How small can U²⁴⁺ be?

The uranium ion U²⁴⁺ has 68 electrons and a fixed nucleus, with H = Σᵢ(−½∇ᵢ² − 92/rᵢ) + W (continuum, nonrelativistic, atomic units), where W sums 1/rᵢⱼ over 2278 pairs. What do bounds on energies prove about ⟨Σrᵢ⟩, ⟨Σrᵢ²⟩ and ⟨Σ1/rᵢ²⟩ in an exact ground state, of energy E?

Bounds are rounded outwards (lower ones down, upper ones up), as are the two percentages that pin ⟨Σ1/rᵢ²⟩. The gap and percentages come from the printed numbers.

The Hartree–Fock determinant [Xe] 4f¹⁴ ¹S gives E ≤ −25448. So for an observable A and any number t, a lower bound L on H + tA gives, in the ground state, t⟨A⟩ ≥ L − E ≥ L + 25448. Smearing the 68 electrons to Gaussians of width s lowers their repulsion, and their difference from a screening charge (charges q shaped like exp(−r²/a²)) has a positive Coulomb energy. Dropping that square gives Onsager's inequality W ≥ Σᵢu(rᵢ) − D, with u(r) = maxₛ[Σq erf(r/√(a² + s²))/r − 1/(√(2π)s)] and D = ΣΣqq′/√(π(a² + a′²)). That leaves independent electrons, whose lowest levels we add up. At t = 0, (q, a) = (3.2, 0.021), (12.9, 0.075), (29.2, 0.22), (22.3, 0.46) gives D ≤ 8273.23 (the unrounded sum of self-energies near 195, 885, 1546, 431 and cross terms near 598, 477, 175, 1829, 696, 1441). At a few radii, with one term for each Gaussian and the smeared electron's self-energy last, adding the terms as rounded:

r | best s | u(r) | screened charge 92 − ru
0.01 | 0.012 | 141 + 191 + 149 + 55 − 33 = 503 | 87.0
0.03 | 0.017 | 94 + 180 + 148 + 55 − 23 = 454 | 78.4
0.1 | 0.036 | 32.0 + 117.5 + 138.5 + 53.7 − 11.1 = 330.6 | 58.9
0.3 | 0.084 | 10.7 + 43.0 + 90.4 + 47.3 − 4.7 = 186.7 | 36.0
1 | 0.36 | 3.20 + 12.90 + 29.18 + 21.95 − 1.11 = 66.12 | 25.9

Lower bounds on the filled levels of −½∇² − 92/r + u are 1s² −3744.95, 2s² −673.65, 2p⁶ −654.43, 3s² −188.33, 3p⁶ −178.55, 3d¹⁰ −159.80, 4s² −64.36, 4p⁶ −59.73, 4d¹⁰ −50.95, 4f¹⁴ −38.78, 5s² −29.21, 5p⁶ −27.23, so E ≥ −17571.06 − 8273.23 ≥ −25845. That gap, 397 or 1.6% of the upper bound's size, gets divided by t, so t can't be small, while a large t distorts the atom.

The virial theorem puts the kinetic energy at T ≤ 25845. Hardy's inequality gives ⟨Σ1/rᵢ²⟩ ≤ 8T ≤ 206760. Filling oscillator shells, 2 × 1.5 + 6 × 2.5 + 12 × 3.5 + 20 × 4.5 + 28 × 5.5 = 304, gives ⟨Σrᵢ²⟩ ≥ 304²/2T ≥ 1.78. Filling hydrogenic ones gives ⟨Σ1/rᵢ⟩ ≤ 2√((2/2 + 8/8 + 18/18 + 32/32 + 8/50)T) ≤ 656, so ⟨Σrᵢ⟩ ≥ 68²/656 ≥ 7.0. Adding tA to the one-electron potential, and refitting the screening, gives, around the best t:

A | t | L | ⟨A⟩
Σ1/rᵢ² | −0.015 | −26568 | ≤ 74667
Σ1/rᵢ² | −0.03 | −27403 | ≤ 65167
Σ1/rᵢ² | −0.07 | −30551 | ≤ 72900
Σ1/rᵢ² | 0.03 | −24638 | ≥ 27000
Σ1/rᵢ² | 0.07 | −23366 | ≥ 29742
Σ1/rᵢ² | 0.15 | −21488 | ≥ 26400
Σrᵢ | 100 | −24038 | ≥ 14.1
Σrᵢ | 200 | −22412 | ≥ 15.1
Σrᵢ | 500 | −18159 | ≥ 14.5
Σrᵢ² | 150 | −24821 | ≥ 4.18
Σrᵢ² | 300 | −24037 | ≥ 4.70
Σrᵢ² | 700 | −22447 | ≥ 4.28

With the term 300r², (q, a) = (2.9, 0.02), (11.8, 0.07), (31.2, 0.21), (22.2, 0.3) gives D ≤ 9692.44 and, per electron, the lower bounds 1s² −3711.79, 2s² −640.11, 2p⁶ −621.01, 3s² −152.32, 3p⁶ −142.88, 3d¹⁰ −124.87, 4s² −12.90, 4p⁶ −8.76, 4d¹⁰ −1.43, 4f¹⁴ 7.04, 5g⁸ 61.31, so H + tA ≥ −14344.10 − 9692.44 ≥ −24037. Hence ⟨Σrᵢ²⟩ ≥ (−24037 + 25448)/300 ≥ 4.70. Compared with t = 0, this filling has 8 more in 5g, with 2 fewer in 5s and 6 fewer in 5p.

With the term 200r, (q, a) = (2.4, 0.018), (8.8, 0.057), (22, 0.15), (34.6, 0.3) gives D ≤ 9701.03 and, per electron, the lower bounds 1s² −3698.20, 2s² −623.22, 2p⁶ −604.88, 3s² −128.47, 3p⁶ −119.61, 3d¹⁰ −103.09, 4s² 15.13, 4p⁶ 19.13, 4d¹⁰ 26.21, 4f¹⁴ 34.60, 5s² 83.01, 5p⁶ 84.85, so H + tA ≥ −12710.96 − 9701.03 ≥ −22412. Hence ⟨Σrᵢ⟩ ≥ (−22412 + 25448)/200 ≥ 15.1.

The term −0.03/r² lowers the effective l of s states to √(¼ − 0.06) − ½ = −0.064. Then (q, a) = (2.8, 0.018), (11.2, 0.066), (25.6, 0.19), (27.9, 0.42) gives D ≤ 8384.34 and, per electron, the lower bounds 1s² −4328.35, 2s² −734.04, 2p⁶ −669.33, 3s² −201.72, 3p⁶ −181.43, 3d¹⁰ −160.68, 4s² −68.05, 4p⁶ −60.52, 4d¹⁰ −51.18, 4f¹⁴ −38.75, 5s² −30.33, 5p⁶ −27.45, so H + tA ≥ −19018.46 − 8384.34 ≥ −27403. Hence ⟨Σ1/rᵢ²⟩ ≤ (−27403 + 25448)/(−0.03) ≤ 65167.

For comparison, per electron in the determinant's (not canonical) orbitals:

subshell | ⟨1/r²⟩ | ⟨r⟩ | ⟨r²⟩
1s | 16758 | 0.0164 | 0.000361
2s | 1902 | 0.0687 | 0.00553
2p | 636 | 0.0580 | 0.00406
3s | 447 | 0.171 | 0.0333
3p | 150 | 0.162 | 0.0303
3d | 87.7 | 0.140 | 0.0229
4s | 123 | 0.363 | 0.148
4p | 41.0 | 0.362 | 0.148
4d | 23.0 | 0.357 | 0.146
4f | 14.3 | 0.341 | 0.135
5s | 36.9 | 0.705 | 0.551
5p | 12.3 | 0.723 | 0.582
sum over all 68 | 44877 | 20.2 | 9.64

So ⟨Σ1/rᵢ²⟩, of which 1s supplies 75%, is pinned between 66% and 146% of the determinant's value. The bound on ⟨Σrᵢ⟩ reaches 75% (from T alone, 35%), and that on ⟨Σrᵢ²⟩, of which 5p supplies 36%, reaches 49% (from T alone, 18%). Neither gets an upper bound, since for t < 0 the energy is unbounded below.